# Decoupling the two spins with squares of Cholesky vectors: one Si–H σ bond and one Si–Si σ bond of disilane with its Si1–Si2 bond stretched to 2.95 Å

Disilane (H₆Si₂, SMILES [SiH3][SiH3], with its heavy atoms numbered from the left), with its Si1–Si2 bond stretched from 2.31 to 2.95 Å. Bond lengths in Å: Si1–H5 1.47. We keep 4 electrons in 4 localized RHF/6-31G orbitals, and freeze the other 30. Filled in the mean field: 1 = σ(Si1–H5), 2 = σ(Si1–Si2). Empty: 3 = σ*(Si1–Si2), 4 = σ*(Si1–H5). The exchange integrals (pq|pq) listed below are rounded up, to keep the repulsion positive.

H = Σ h_pq E_pq + ½ Σ (pq|rs) (E_pq E_rs − δ_qr E_ps), where E_pq = a†_p↑ a_q↑ + a†_p↓ a_q↓. It is defined by these rounded integrals, in millihartree, with h_pq = h_qp and (pq|rs) = (qp|rs) = (rs|pq). Any others are zero.
h11 = −1597, h22 = −1262, h33 = −973, h44 = −953, h12 = −73, h13 = −20, h14 = 27, h23 = −128, h24 = −55, h34 = −60
(11|11) = 563, (11|22) = 241, (11|33) = 247, (11|44) = 494, (22|22) = 381, (22|33) = 337, (22|44) = 255, (33|33) = 325, (33|44) = 256, (44|44) = 475
(12|12) = 9, (13|13) = 14, (14|14) = 125, (23|23) = 89, (24|24) = 16, (34|34) = 15
(11|12) = 6, (11|13) = −13, (11|14) = −90, (11|23) = 69, (11|24) = 33, (11|34) = 19, (22|12) = 12, (22|13) = 21, (22|14) = 35, (22|24) = 1, (22|34) = 8, (33|12) = 8, (33|13) = 14, (33|14) = 34, (33|24) = 1, (33|34) = 4, (44|12) = 4, (44|13) = −11, (44|14) = −78, (44|23) = 71, (44|24) = 22, (44|34) = 11
(12|13) = 9, (12|14) = 12, (12|23) = 9, (12|24) = 8, (12|34) = 8, (13|14) = 13, (13|23) = −2, (13|24) = 7, (13|34) = 10, (14|23) = 15, (14|24) = −8, (14|34) = −8, (23|24) = 5, (23|34) = −1, (24|34) = 13

Proved bounds are rounded outwards, and the gaps between them come from the printed numbers. Means, estimates and other approximate numbers below are rounded one at a time, so a list of them can miss its exact total in the last digit, and one that shows as zero may just be small. The bounds and gains that are used to compare choices come from unrounded coefficients, so a proof with rounded ones can differ from them. Choices that are combined are tuned again together, so their gains do not simply add.

The aim is to bound the lowest energy E of 4 electrons from below. Every level has a state with two electrons of each spin. One spin then has 6 states, against 36 for both together. So the plan is to pay for the repulsion between opposite spins with squares, and to solve what is left for each spin exactly.

## A trial state

H is small enough to diagonalize numerically, so we use the ground state and its energy to choose a short trial state, allowing up to seven configurations and 26 determinants in all. For an upper bound, mix these configurations, where |02↑↓⟩ means a†_2↑ a†_2↓ a†_3↑ a†_4↓ acting on the vacuum, and so on:
φ1 = |2200⟩
φ2 = |2020⟩
φ3 = |0202⟩
φ4 = |↑↓↑↓⟩ − |↑↓↓↑⟩ − |↓↑↑↓⟩ + |↓↑↓↑⟩
φ5 = |0022⟩
φ6 = |02↑↓⟩ − |02↓↑⟩
φ7 = |↑↓02⟩ − |↓↑02⟩
The determinant |2200⟩ has the energy −2·1597 − 2·1262 + 563 + 381 + 4·241 − 2·9 = −3828. By the Slater–Condon rules, the lower triangle of ⟨φi|H + 3828|φj⟩ is
φ1: 0
φ2: 89, 536
φ3: 125, 0, 1242
φ4: −44, 2, 2, 3100
φ5: 0, 125, 89, −44, 1770
φ6: 26, 0, −76, −176, −10, 2218
φ7: 16, 0, −90, −124, −4, 18, 2290
Take ψ = 100 φ1 − 16 φ2 − 10 φ3 + φ4 + 2 φ5 − φ6 − φ7. Then ⟨ψ|H + 3828|ψ⟩ = −290364 and ⟨ψ|ψ⟩ = 10368, so E ≤ −3828 − 290364/10368 ≤ −3856.0.

## The repulsion between the spins

For one spin, let δn1 be the occupation of orbital 1 less its value in φ1, let T12 = a†_1 a_2 + a†_2 a_1, and so on, and let X_pq be δn_p for p = q and T_pq for p < q. Then
H = −1426 + H↑ + H↓ + C, with C = Σ (pq|rs) X_pq↑ X_rs↓.
Here H↑ has all the terms that act only on up electrons, along with the mean field of the down electrons in φ1, and likewise H↓. Eliminate δn4, since the δn add up to zero, and factorize C by Cholesky's method, each time taking the largest remaining diagonal element among the T that excite φ1. With the vectors rounded, and their weights lowered to keep the rest positive,
C = 123 L1↑ L1↓ + 86 L2↑ L2↓ + 15 L3↑ L3↓ + 8 L4↑ L4↓ + C′
L1 = T14 − 0.1 δn1 + 0.9 δn2 + 0.9 δn3 + 0.1 T12 + 0.1 T13 + 0.12 T23 − 0.06 T24 − 0.06 T34
L2 = T23 − 0.01 δn1 − 0.97 δn2 − 0.97 δn3 + 0.09 T12 − 0.04 T13 + 0.07 T24
L3 = T24 + 0.68 δn1 − 0.56 δn2 − 0.56 δn3 + 0.54 T12 + 0.53 T13 − 0.04 T14 − 0.01 T23 + 0.83 T34
L4 = T13 − 0.74 δn1 + 2.62 δn2 + 1.79 δn3 + 0.45 T12 + 0.12 T14 + 0.01 T23 + 0.49 T34
Exact elimination shows that the matrix of C′ is positive too, so C′ is a sum of more such terms.

## The plain squares

The square (L↑ + L↓)² shows that L↑ L↓ ≥ −½ L↑² − ½ L↓². Using this for every term cancels the repulsion within each spin too, and leaves each spin the one-electron operator
F = −1323 − 344.5 δn1 − 265.5 δn2 − 26.5 δn3 + 229.5 δn4 − 41 T12 − 5 T13 − 8 T14 − T23 − 4 T24 − 22.5 T34
Its lowest eigenvalue, rounded down and checked in exact arithmetic, gives Onsager's bound, E ≥ −1426 − 2·1323.3 = −4072.6, which is about 216.6 below the upper bound. In φ1, each T_ia from a filled to an empty orbital has ⟨T_ia²⟩ = 1, so these squares have the mean Σ (ia|ia) = 14 + 125 + 89 + 16 = 244.

## Squares that nearly vanish

Let A be the anti-Hermitian partner of L, with a†_i a_a − a†_a a_i in place of each such T_ia, and no other terms. Then L + A annihilates φ1. For any w > 0 and any y,
w |L↑ + y A↑ + L↓/4w|² = ½ L↑ L↓ + w |L↑ + y A↑|² + L↓²/16w,
where |B|² = B†B, and the same square with the spins exchanged pays for the other half. The plain square has w = ¼ and y = 0. With y near 1, a larger w lowers φ1 less, but lowers the state that L excites more. Suppose that L has the weight K, and that the state excited by its first T lies Δ above φ1 in F. If nothing else mattered, the best values would be w = √(Δ² + K²)/4K and y = Δ/√(Δ² + K²), and would raise the bound by K + Δ − √(Δ² + K²).

That estimate takes each vector alone, and ignores all other states and terms. The last column is what each really adds to those above it, with every w and y tuned (computed, not proved).

| vector | K | Δ | estimated w | estimated gain | computed gain |
| --- | --- | --- | --- | --- | --- |
| L1 | 123 | 574 | 1.2 | 110.0 | 109.7 |
| L2 | 86 | 239 | 0.7 | 71.0 | 66.6 |
| L3 | 15 | 495 | 8.3 | 14.8 | 11.7 |
| L4 | 8 | 318 | 9.9 | 7.9 | 11.3 |

Treat L1, L2, L3 and L4, and keep the plain squares for the rest. Each spin is then left with the matrix F − Σ K (w |L + y A|² + L²/16w − ½ L²). Rounding can spoil the best w and y, so for a proof we tune them three times, with different safety margins, and keep the best rounded set.
Tuning gives (w, y) = (1.02, 0.96) for L1, (w, y) = (0.57, 0.9) for L2, (w, y) = (0.88, 1.02) for L3 and (w, y) = (0.57, 1.18) for L4. With one spin's occupations written in a row, the diagonal elements of its matrix are then about
1100: −1223, 1010: −1189, 0110: −1148, 1001: −965, 0101: −1156, 0011: −1178
Its lowest eigenvector has a weight of about 0.23 on the mean field, and its lowest eigenvalue is at least −1223.8. So E ≥ −1426 − 2·1223.8 = −3873.6.

The lower bound is at most 17.6 below the upper bound. Evaluating each nonnegative part in ψ shows where that slack lies.

| part | slack |
| --- | --- |
| the squares for L1 | 0.9 |
| the squares for L2 | 2.1 |
| the squares for L3 | 3.3 |
| the squares for L4 | 2.6 |
| the plain squares for the rest of C | 5.1 |
| each spin's matrix, above its lowest eigenvalue | 3.7 |
| rounding of the total and of the rows above | −0.1 |

We also tried measuring each X in the squares from a new centre, found by a numerical search. A proof with the new centres raises the bound by only about 1.0, so keep the simpler one.

## Result

So −3873.6 ≤ E ≤ −3856.0 is proved for this Hamiltonian. The window is 17.6 millihartree wide, against the 28 by which the upper bound lies below the mean-field determinant. Diagonalizing in floating point gives E ≈ −3856.8, which isn't part of the proof.

# The same method for one Si–H σ bond and one Si–Si σ bond of disilane with its Si1–Si2 bond stretched to 4.70 Å

Disilane (H₆Si₂, SMILES [SiH3][SiH3], with its heavy atoms numbered from the left), with its Si1–Si2 bond stretched from 2.31 to 4.70 Å. Bond lengths in Å: Si1–H5 1.47. We keep 4 electrons in 4 localized RHF/6-31G orbitals, and freeze the other 30. Filled in the mean field: 1 = σ(Si1–H5), 2 = σ(Si1–Si2). Empty: 3 = σ*(Si1–Si2), 4 = σ*(Si1–H5). The exchange integrals (pq|pq) listed below are rounded up, to keep the repulsion positive.

H = Σ h_pq E_pq + ½ Σ (pq|rs) (E_pq E_rs − δ_qr E_ps), where E_pq = a†_p↑ a_q↑ + a†_p↓ a_q↓. It is defined by these rounded integrals, in millihartree, with h_pq = h_qp and (pq|rs) = (qp|rs) = (rs|pq). Any others are zero.
h11 = −1529, h22 = −945, h33 = −894, h44 = −875, h12 = −53, h13 = 5, h14 = 42, h23 = −168, h24 = −56, h34 = −53
(11|11) = 561, (11|22) = 202, (11|33) = 215, (11|44) = 493, (22|22) = 276, (22|33) = 268, (22|44) = 211, (33|33) = 273, (33|44) = 221, (44|44) = 473
(12|12) = 10, (13|13) = 14, (14|14) = 124, (23|23) = 113, (24|24) = 14, (34|34) = 14
(11|12) = 4, (11|13) = −23, (11|14) = −86, (11|23) = 89, (11|24) = 35, (11|34) = 20, (22|12) = 10, (22|13) = 15, (22|14) = 25, (22|24) = 1, (22|34) = 3, (33|12) = 8, (33|13) = 11, (33|14) = 27, (33|24) = 1, (33|34) = 1, (44|12) = 3, (44|13) = −18, (44|14) = −78, (44|23) = 92, (44|24) = 25, (44|34) = 12
(12|13) = 10, (12|14) = 15, (12|23) = 13, (12|24) = 6, (12|34) = 7, (13|14) = 15, (13|23) = −1, (13|24) = 5, (13|34) = 8, (14|23) = 17, (14|24) = −8, (14|34) = −11, (23|24) = 6, (23|34) = −1, (24|34) = 12

The aim is to bound the lowest energy E of 4 electrons from below. Every level has a state with two electrons of each spin. One spin then has 6 states, against 36 for both together.

## A trial state

H is small enough to diagonalize numerically, so we use the ground state and its energy to choose a short trial state, allowing up to seven configurations and 26 determinants in all. For an upper bound, mix these configurations, where |↑↓20⟩ means a†_1↑ a†_2↓ a†_3↑ a†_3↓ acting on the vacuum, and so on:
φ1 = |2200⟩
φ2 = |2020⟩
φ3 = |0202⟩
φ4 = |0022⟩
φ5 = |↑↓20⟩ − |↓↑20⟩
φ6 = |20↑↓⟩ − |20↓↑⟩
φ7 = |02↑↓⟩ − |02↓↑⟩
The determinant |2200⟩ has the energy −2·1529 − 2·945 + 561 + 276 + 4·202 − 2·10 = −3323. By the Slater–Condon rules, the lower triangle of ⟨φi|H + 3323|φj⟩ is
φ1: 0
φ2: 113, 143
φ3: 124, 0, 1248
φ4: 0, 124, 113, 1387
φ5: 2, −64, 0, −16, 770
φ6: 12, −54, 0, −30, 18, 1140
φ7: 30, 0, −82, −12, −6, 20, 2012
Take ψ = 50 φ1 − 28 φ2 − 5 φ3 + 3 φ4 − 2 φ5 − 2 φ6 − φ7. Then ⟨ψ|H + 3323|ψ⟩ = −256187 and ⟨ψ|ψ⟩ = 3336, so E ≤ −3323 − 256187/3336 ≤ −3399.7.

## The repulsion between the spins

For one spin, let δn1 be the occupation of orbital 1 less its value in φ1, let T12 = a†_1 a_2 + a†_2 a_1, and so on, and let X_pq be δn_p for p = q and T_pq for p < q. Then
H = −1241 + H↑ + H↓ + C, with C = Σ (pq|rs) X_pq↑ X_rs↓.
Eliminate δn4, since the δn add up to zero, and factorize C by Cholesky's method, each time taking the largest remaining diagonal element among the T that excite φ1. With the vectors rounded, and their weights lowered to keep the rest positive,
C = 123 L1↑ L1↓ + 109 L2↑ L2↓ + 13 L3↑ L3↓ + 9 L4↑ L4↓ + C′
L1 = T14 − 0.06 δn1 + 0.83 δn2 + 0.85 δn3 + 0.12 T12 + 0.12 T13 + 0.14 T23 − 0.06 T24 − 0.09 T34
L2 = T23 − 0.02 δn1 − 0.96 δn2 − 0.96 δn3 + 0.1 T12 − 0.03 T13 + 0.06 T24
L3 = T24 + 0.74 δn1 − 0.88 δn2 − 0.87 δn3 + 0.47 T12 + 0.46 T13 − 0.05 T14 + 0.04 T23 + 0.86 T34
L4 = T13 − 0.92 δn1 + 2.44 δn2 + 1.97 δn3 + 0.61 T12 + 0.06 T14 + 0.01 T24 + 0.45 T34
Exact elimination shows that the matrix of C′ is positive too, so C′ is a sum of more such terms.

## The plain squares

The square (L↑ + L↓)² shows that L↑ L↓ ≥ −½ L↑² − ½ L↓². Using this for every term cancels the repulsion within each spin too, and leaves each spin the one-electron operator
F = −1173.5 − 357.5 δn1 − 195.5 δn2 − 135 δn3 + 220.5 δn4 − 27.5 T12 − 6 T13 − 5 T14 − T23 − 4 T24 − 24 T34
Its lowest eigenvalue, rounded down and checked in exact arithmetic, gives Onsager's bound, E ≥ −1241 − 2·1173.8 = −3588.6, which is about 188.9 below the upper bound. In φ1, each T_ia from a filled to an empty orbital has ⟨T_ia²⟩ = 1, so these squares have the mean Σ (ia|ia) = 14 + 124 + 113 + 14 = 265.

## Squares that nearly vanish

The last column is what each really adds to those above it, with every w and y tuned (computed, not proved).

| vector | K | Δ | estimated w | estimated gain | computed gain |
| --- | --- | --- | --- | --- | --- |
| L1 | 123 | 578 | 1.2 | 110.1 | 107.1 |
| L2 | 109 | 60.5 | 0.3 | 44.8 | 29.1 |
| L3 | 13 | 416 | 8.0 | 12.8 | 2.4 |
| L4 | 9 | 222.5 | 6.2 | 8.8 | 8.9 |

Treat L1, L2, L3 and L4, and keep the plain squares for the rest.
Tuning gives (w, y) = (0.75, 0.96) for L1, (w, y) = (0.26, 0.25) for L2, (w, y) = (0.44, 1.01) for L3 and (w, y) = (0.35, 1.07) for L4. With one spin's occupations written in a row, the diagonal elements of its matrix are then about
1100: −1100, 1010: −1086, 0110: −1006, 1001: −805, 0101: −888, 0011: −900
Its lowest eigenvector has a weight of about 0.17 on the mean field, and its lowest eigenvalue is at least −1100.1. So E ≥ −1241 − 2·1100.1 = −3441.2.

The lower bound is at most 41.5 below the upper bound.

| part | slack |
| --- | --- |
| the squares for L1 | 7.4 |
| the squares for L2 | 4.9 |
| the squares for L3 | 7.4 |
| the squares for L4 | 5.1 |
| the plain squares for the rest of C | 8.0 |
| each spin's matrix, above its lowest eigenvalue | 8.5 |
| rounding of the total and of the rows above | 0.2 |

We also tried measuring each X in the squares from a new centre, found by a numerical search. A proof with the new centres raises the bound by only about 3.2, so keep the simpler one.

## Result

So −3441.2 ≤ E ≤ −3399.7 is proved for this Hamiltonian. The window is 41.5 millihartree wide, against the 76.7 by which the upper bound lies below the mean-field determinant. Diagonalizing in floating point gives E ≈ −3401.0, which isn't part of the proof.